Weighted cluster bounds for the site-dependent Hubbard model on the dice lattice at n = 1/2

Spin-½ electrons move on an infinite two-dimensional lattice with sites A, B and C in each cell. Each cell's bonds, with the far end's cell offset in brackets, are A–B, B–A(1,0), C–A(1,0), B–A(0,1), C–A(0,1), C–A(1,1). Coordination numbers are 6 for A, and 3 for B and C.

  H = −Σ_bonds t T_ij + Σ_sites U d_i,

with T_ij = Σ_σ (c†_iσ c_jσ + h.c.), n_i = n_i↑ + n_i↓ and d_i = n_i↑ n_i↓. Here t = 1; U = 2 on A; U = 0 on B and C. There are n = 1/2 electrons per site, or 3/2 per cell, and e is the ground-state energy per site. How well do clusters of 2 to 8 sites, and stars, bound e from below?

Bounds are rounded outwards (lower ones down, upper ones up), and levels are rounded down unless marked “about”. Gaps come from the printed numbers.

Single bonds. Sharing each site's terms equally among its bonds writes H − μ Σ n_i, with μ = −3.8, as a sum of two-site operators h.
  6 per cell (1 = A, 2 = B): h = −T_12 + (1/3) d_1 + (19/30) n_1 + (19/15) n_2. Its covalent and two ionic singlets form [[1.9, −√2, −√2], [−√2, 1.6, 0], [−√2, 0, 38/15]]. With N = 0 to 4 electrons the lowest levels are 0, −0.0990, −0.0680, 181/60 − 0.05√409 ≥ 2.0054 and 62/15.
A cell has ⟨Σ n_i⟩ = 1.5, so e ≥ [6 × (−0.099) − 3.8 × 1.5]/3 = −2.0980.

Stars. Give each site its own terms, with μ = −1, and half of each of its bonds. Its neighbours then enter through a single orbital 2, with hopping ½√(Σt²).
  A: Σt² = 6 × 1², so h = −√1.5 T_12 + 2 d_1 + n_1, with lowest levels 0, 0.5 − 0.5√7 ≥ −0.8229, −1.5189, 2.5 − 0.5√15 ≥ 0.5635 and 4 for N = 0 to 4.
  B and C: Σt² = 3 × 1², so h = −√0.75 T_12 + n_1, with lowest levels 0, −0.5, −1, 0.5 and 2 for N = 0 to 4.
So e ≥ [−1.5189 + 2 × (−1.0000) − 1 × 1.5]/3 ≥ −1.6730.

Upper bounds come from trial states. Uncorrelated sites, filled at random so as to minimize just the on-site terms, have energy 0. A Hartree–Fock state with no appreciable local spins and about equal densities on equivalent sites gives e ≤ −1.2339. Separate strips holding 5/6 of the bonds, in matrix-product states of bond dimension 50, give e ≤ −1.1053. A gap is the distance from a lower bound to −1.2339, relative to the energy 1.2339 gained over the uncorrelated sites.

Anderson's clusters. Averaging a ground state over the lattice's symmetries keeps its energy and gives equivalent terms equal means. The equivalent sites are B ~ C. So if a cluster operator h has the same total coefficient, for each type of term, as one cell of H − μ Σ n_i, then 3e − 1.5μ = ⟨h⟩, which is at least the lowest level λ of h over all sectors of particle number and Sᶻ. Each bound has its own best μ, and a cluster's means refer to a mixture of the lowest states of h with the right density. The table gives the lower bound on e when each total is shared equally, and when the shares are optimized. Sites are named by position, so B10 is site B of cell (1,0).
row | sites | shape | bonds | largest sector | equal weights | optimized | gap | seconds
(a) | B00 C00 A01 | path | 2 | 9 | −2.0492 | −2.0492 | 66% | <0.1
(b) | A00 B00 A01 | path | 2 | 9 | −2.0449 | −2.0449 | 66% | <0.1
(c) | B00 C00 A01 A10 | 4-ring | 4 | 36 | −1.9621 | −1.9621 | 59% | <0.1
(d) | A00 B00 A01 A10 | star | 3 | 36 | −1.9628 | −1.9628 | 59% | <0.1
(e) | B00 C00 A01 B01 A10 | 4-ring, one dangling site | 5 | 100 | −1.7991 | −1.7821 | 44% | 0.1
(f) | A00 B00 C00 A01 A10 | 4-ring, one dangling site | 5 | 100 | −1.7779 | −1.7447 | 41% | 0.1
(g) | B00 C00 A01 B01 A10 A11 | two 4-rings | 7 | 400 | −1.6467 | −1.5784 | 28% | 0.3
(h) | A00 B00 C00 A01 A10 A11 | 4-ring, two dangling sites | 6 | 400 | −1.7052 | −1.6971 | 38% | 0.2
(i) | B00 C00 A01 B01 A10 B10 A11 | three 4-rings | 9 | 1225 | −1.4900 | −1.4897 | 21% | 0.5
(j) | A00 B00 C00 A01 B01 A10 A11 | two 4-rings, one dangling site | 8 | 1225 | −1.6663 | −1.5717 | 27% | 1
(k) | B00 C00 A01 B01 C01 A10 B10 A11 | three 4-rings, one dangling site | 10 | 4900 | −1.5400 | −1.4850 | 20% | 7
(l) | A00 B00 C00 A01 B01 A02 A10 A11 | two 4-rings, two dangling sites | 9 | 4900 | −1.6611 | −1.5679 | 27% | 8
With equal weights (j), (k) and (l) each lose to some smaller cluster. Optimized, (i) with 7 sites beats every equal-weight row.

Number the sites as listed, from 1. Row (e) has bonds 13 15 23 25 34. Its optimized weights, at μ = −1.33, round to
  h = −2.72(T_13 + T_23)/2 − 1.95(T_15 + T_25)/2 − 1.33 T_34 + 1.66 d_3 + 0.34 d_5 + 1.04 n_3 + 0.29 n_5 + 1.91(n_1 + n_2)/2 + 0.75 n_4.
With 0, 1, 2, … electrons the lowest levels are about 0.00, −1.75, −3.350, −3.352, −3.28, −2.32, −1.37, 0.11, 1.65, 5.55, 9.98. The proved minimum gives e ≥ [−3.3517 − 1.33 × 1.5]/3 ≥ −1.7823. A separate certificate, not shown, has less rounded coefficients, and its own minimum over all particle numbers gives −1.7821.

Row (f) has bonds 12 24 25 34 35. Its optimized weights, at μ = −1.41, round to
  h = −1.65 T_12 − 2.68(T_24 + T_25)/2 − 1.67(T_34 + T_35)/2 + 0.07 d_1 + 1.93(d_4 + d_5)/2 + 0.72 n_1 + 0.69(n_4 + n_5)/2 + 2.39 n_2 + 0.43 n_3.
The levels are about 0.00, −1.61, −3.118, −3.120, −3.104, −2.53, −1.49, 0.05, 1.63, 6.03, 10.46. The proved minimum gives e ≥ [−3.1199 − 1.41 × 1.5]/3 ≥ −1.7450. A separate certificate with less rounded coefficients gives −1.7447.

Row (g) has bonds 13 15 23 25 26 34 46. Its optimized weights, at μ = −1.31, round to
  h = −1.86(T_13 + T_34)/2 − 0.98(T_15 + T_46)/2 − 0.95 T_23 − 2.21(T_25 + T_26)/2 + 1.58 d_3 + 0.42(d_5 + d_6)/2 + 0.48 n_3 + 0.83(n_5 + n_6)/2 + 1.08(n_1 + n_4)/2 + 1.54 n_2.
The levels are about 0.00, −1.44, −2.768, −2.774, −2.772, −2.72, −2.64, −1.61, −0.55, 1.05, 2.87, 6.27, 9.86. The proved minimum gives e ≥ [−2.7739 − 1.31 × 1.5]/3 ≥ −1.5797. A separate certificate with less rounded coefficients gives −1.5784.

Row (i) has bonds 13 15 23 25 27 34 47 56 67. In its certificate, at μ = −1.45, h is the sum over rows of the coefficient times the average of the operators.
operators | equal share | mean at equal shares (uncertified) | optimized coefficient, rounded
T_ij, total −6:
  T_13, T_15, T_34, T_47, T_56, T_67 | 2/3 | 0.77 | −3.84
  T_23, T_25, T_27 | 1/3 | 0.75 | −2.16
n_i on B and C, total 2.9:
  n_1, n_4, n_6 | 3/4 | 0.43 | 2.05
  n_2 | 1/4 | 0.42 | 0.85
The terms that leave no choice add 2(d_3 + d_5 + d_7)/3 + 1.45(n_3 + n_5 + n_7)/3.
The levels are about 0.00, −1.17, −2.286, −2.294, −2.294, −2.19, −2.09, −1.32, −0.55, 0.82, 2.20, 3.71, 5.24, 7.94, 10.70. The proved minimum gives e ≥ [−2.2939 − 1.45 × 1.5]/3 ≥ −1.4897.

The gap 0.2558 of (i) splits among the terms of H by the difference of their uncertified means:
term | coefficient per site | mean in the bound | in the best trial state | part of the gap
T_ij | −2 | 0.7664 | 0.6520 | 0.229
d_i on A | 2/3 | 0.0648 | 0.1051 | 0.027

Result: −1.4850 ≤ e ≤ −1.2339, a gap of 20%. The lower bound comes from row (k), by a separate certificate that is not shown.